How many s, p and d electrons does Th⁷⁶⁺ have?

Th⁷⁶⁺ (silicon-like thorium) has 14 electrons and a fixed nucleus, with H = Σᵢ(−½∇ᵢ² − 90/rᵢ) + W (continuum, nonrelativistic, atomic units), where W sums 1/rᵢⱼ over 91 pairs. Let n count the electrons with orbital angular momentum l. Bound ⟨n⟩ in an exact ground state, of energy E.

Bounds are rounded outwards (lower ones down, upper ones up). The gap and percentages come from the printed numbers.

The Hartree–Fock determinant [Ne] 3s² 3p² ³P gives E ≤ −16882. So for any number t, a lower bound L on H + tn gives, in the ground state, t⟨n⟩ ≥ L − E ≥ L + 16882. Smearing the 14 electrons to Gaussians of width s lowers their repulsion, and their difference from a screening charge (charges q shaped like exp(−r²/a²)) has a positive Coulomb energy. Dropping that square gives Onsager's inequality W ≥ Σᵢu(rᵢ) − D, with u(r) = maxₛ[Σq erf(r/√(a² + s²))/r − 1/(√(2π)s)] and D = ΣΣqq′/√(π(a² + a′²)). That leaves independent electrons, whose lowest levels we add up. At t = 0, (q, a) = (1.9, 0.017), (6.8, 0.05), (5.3, 0.14) gives D ≤ 1163.89 (the unrounded sum of self-energies near 84.7, 369, 80.0 and cross terms near 276, 80.6, 274). At a few radii, with one term for each Gaussian and the smeared electron's self-energy last, adding the terms as rounded:

r | best s | u(r) | screened charge 90 − ru
0.01 | 0.012 | 96 + 147 + 42 − 33 = 252 | 87.5
0.02 | 0.014 | 76 + 141 + 42 − 28 = 231 | 85.4
0.05 | 0.025 | 37.3 + 108.0 + 40.4 − 16.0 = 169.7 | 81.5
0.1 | 0.045 | 18.9 + 65.6 + 35.2 − 8.9 = 110.8 | 78.9
0.2 | 0.092 | 9.5 + 33.8 + 24.1 − 4.3 = 63.1 | 77.4

Lower bounds on the filled levels of −½∇² − 90/r + u are 1s² −3812.82, 2s² −862.29, 2p⁶ −847.16, 3s² −361.99, 3p² −356.17, so E ≥ −15869.50 − 1163.89 ≥ −17034. That gap, 152 or 0.90% of the upper bound's size, gets divided by t, so t can't be small, while a large t distorts the atom.

The term tn shifts every level of one l by t, so t > 0 bounds the count from below and t < 0 from above. Each time the screening is refitted and the levels are refilled. An l that the determinant leaves empty is only lowered. The table has the best t of a round series, and, if that gives information, a smaller and a larger one.

l | t | L | count
s | 200 | −16222 | ≥ 3.3
s | 500 | −15022 | ≥ 3.7
s | 1000 | −14004 | ≥ 2.8
s | −70 | −17454 | ≤ 8.2
s | −150 | −17934 | ≤ 7.1
s | −300 | −19115 | ≤ 7.5
p | 200 | −15815 | ≥ 5.3
p | 500 | −14015 | ≥ 5.7
p | 1000 | −13943 | ≥ 2.9
p | −200 | −19022 | ≤ 10.7
p | −500 | −22022 | ≤ 10.3
p | −1000 | −28004 | ≤ 11.2
d | −200 | −17784 | ≤ 4.6
d | −500 | −18984 | ≤ 4.3
d | −1000 | −24522 | ≤ 7.7

With the s levels raised by 500, (q, a) = (1.9, 0.017), (6.6, 0.05), (5.4, 0.13) gives D ≤ 1166.73 and, per electron, the lower bounds 1s² −3312.97, 2p⁶ −846.82, 2s² −361.90, 3p⁴ −356.07, so H + tn ≥ −13854.94 − 1166.73 ≥ −15022. Compared with t = 0, the filling has 2 more in 3p, with 2 fewer in 3s. Hence the s count is ≥ (−15022 + 16882)/500 ≥ 3.7.

With the p levels raised by 500, (q, a) = (1.8, 0.017), (6.9, 0.051), (5.3, 0.13) gives D ≤ 1172.96 and, per electron, the lower bounds 1s² −3814.37, 2s² −861.02, 3s² −361.29, 2p⁶ −346.08, 3d² −345.98, so H + tn ≥ −12841.80 − 1172.96 ≥ −14015. Compared with t = 0, the filling has 2 more in 3d, with 2 fewer in 3p. Hence the p count is ≥ (−14015 + 16882)/500 ≥ 5.7.

With the d levels lowered by 500, (q, a) = (1.8, 0.017), (6.9, 0.053), (5.2, 0.12) gives D ≤ 1171.86 and, per electron, the lower bounds 1s² −3816.25, 2s² −860.64, 2p⁶ −845.98, 3d⁴ −845.56, so H + tn ≥ −17811.90 − 1171.86 ≥ −18984. Compared with t = 0, the filling has 4 more in 3d, with 2 fewer in 3s and 2 fewer in 3p. Hence the d count is ≤ (−18984 + 16882)/(−500) ≤ 4.3.

Taking the best rows, and that each count lies between 0 and 14:

l | determinant | certified
s | 2 + 2 + 2 | 3.7 to 7.1
p | 6 + 2 | 5.7 to 10.3
d | 0 | 0.0 to 4.3

The lower bounds account for 9.4 of the 14 electrons, or 67%. The table shows a positive mean count for s and p, and leaves that open for d.